Sum-rule bounds on the polarizability of H₂CSe

H₂CSe is planar (yz), with C–Se in that order along the twofold axis z. It has C–H = 1.10 Å, C–Se = 1.75 Å and ∠HCSe = 122°. Ĥ is the Coulomb Hamiltonian of 8 electrons (34 more are frozen) in 8 orbitals: 4b₂² 11a₁² 4b₁² 5b₂² of Hartree–Fock (RHF) in aug-cc-pVDZ, and the 4 virtual combinations spanning their coupled response to an electric field along x. Its rounded integrals define a finite-basis problem, not the continuum one. Energies are in Eh, with totals counted from E(RHF) = −2438.807 Eh. The Fock levels are 4b₂ −0.634 (53% on C), 11a₁ −0.515 (61% on Se), 4b₁ −0.390 (61% on Se), 5b₂ −0.332 (94% on Se), v₁ 0.161, v₂ 0.172, v₃ 0.304 and v₄ 0.442. Percentages are uncertified weights of orbitals on sets of like atoms and, below, of vectors in excitations i → a of the RHF determinant (only the largest are listed).

ψ is the lowest of 468 ¹A₁ states (in C₂v). An excited state n, at ω above it, has strength s = |⟨n|X|ψ⟩|², where X sums the electrons' coordinates. Bound α_xx = 2Σs/ω in atomic units, from the sums m_k = Σsωᵏ, which are expectation values in ψ, and a sharp floor under ω. Bounds are rounded outwards. Widths are taken from the printed bounds; other table entries, intermediate steps and diagnostics use unrounded values.

X takes ψ into 432 excited ¹B₁ states, as 46% 4b₁ → v₂, 14% 5b₂ → v₃ and 14% 11a₁ → v₁. The lowest (87% 4b₁ → v₂) has ω ≥ Δ = 0.357. Both ψ and Δ come from an untimed diagonalization, and are then verified. The sums are m₀ = 7.04841, m₁ = 3.58363, m₂ = 1.94048 and m₃ = 1.12285. Putting every ω at Δ gives Unsöld's α_xx ≤ 2m₀/Δ = 14.097/0.357 ≈ 39.5. The mean is a₁ = m₁/m₀ = 0.50843, so by convexity α_xx ≥ 14.097/0.50843 ≈ 27.7. With the variance b₁² = m₂/m₀ − a₁² ≈ 0.01680, the worst case is a 2×2 matrix with elements a₁, b₁ and a* that has one level at Δ. That needs a* = 0.357 + 0.01680/(0.50843 − 0.357) ≈ 0.468, so α_xx ≤ 14.097/(0.50843 − 0.01680/0.4680) ≈ 29.9. From m₃ the true element is a₂ ≈ 0.6418, and 14.097/(0.50843 − 0.01680/0.6418) ≈ 29.23 is a lower bound again. In general the sums through m_2k fix k Lanczos steps, and α_xx = 2m₀/(a₁ − b₁²/(a₂ − b₂²/…)). As the derivatives of 1/ω alternate in sign, this is too low when cut off after a_k (Gauss), and too high when closed by the a* that puts a pole at Δ (Radau):
k | a_k | b_k | a* | α_xx ≥ | ≤ | width/middle
1 | 0.5084 | 0.1296 | 0.4680 | 27.7 | 29.9 | 7.6%
2 | 0.6418 | 0.2031 | 0.5942 | 29.23 | 29.43 | 0.68%
3 | 1.007 | 0.4717 | 0.8966 | 29.340 | 29.380 | 0.14%
4 | 1.332 | 0.5545 | 1.063 | 29.3635 | 29.3720 | 0.029%

The 4 steps take 1 ms. At k = 2, Gauss puts the rounded strengths 5.137 at 0.429 and 1.912 at 0.721, and Radau 2.095 at 0.357, 4.383 at 0.536 and 0.570 at 0.851. The uncertified spectrum's main lines are 1.36 at 0.358 (87% 4b₁ → v₂), 2.59 at 0.454 (62% 11a₁ → v₁) and 1.43 at 0.568 (91% 5b₂ → v₄). Radau's pole at Δ gives 40% of its bound, and the real level 26% of α_xx. The upper side has 28% of the unrounded slack. The oscillator strengths sum to 2m₁ = 7.17, against 8 active electrons.

For comparison, coupled Hartree–Fock with all electrons and all of aug-cc-pVDZ gives α_xx = 31.6 (uncertified). At a frequency ν < 0.357, 2/ω becomes 1/(ω − ν) + 1/(ω + ν). At k = 4, the ν² coefficient of α_xx lies in [146.60, 147.54], and α_xx(ν) in:
ν | k = 1 | k = 2 | k = 4
0.11 | [29.0, 32.1] | [31.03, 31.40] | [31.269, 31.294]
0.21 | [33.4, 40.4] | [37.2, 38.7] | [38.05, 38.25]
0.32 | [45.9, 102.9] | [60.4, 86.7] | [69.2, 79.0]

Changing C–Se from 1.75 Å, with new orbitals:
C–Se | Δ | m₀ | a₁ | b₁ | α_xx at k = 1 | at k = 4
1.50 Å | 0.378 | 6.662 | 0.5413 | 0.116 | [24.6, 26.1] | [25.5959, 25.6006]
2.00 Å | 0.327 | 7.292 | 0.4817 | 0.141 | [30.2, 33.3] | [32.639, 32.652]
2.40 Å | 0.273 | 7.122 | 0.4453 | 0.159 | [31.9, 37.0] | [35.618, 35.639]
2.80 Å | 0.189 | 6.267 | 0.4220 | 0.180 | [29.7, 38.8] | [35.387, 35.439]

So α_xx is higher at 2.40 Å than at any other value shown.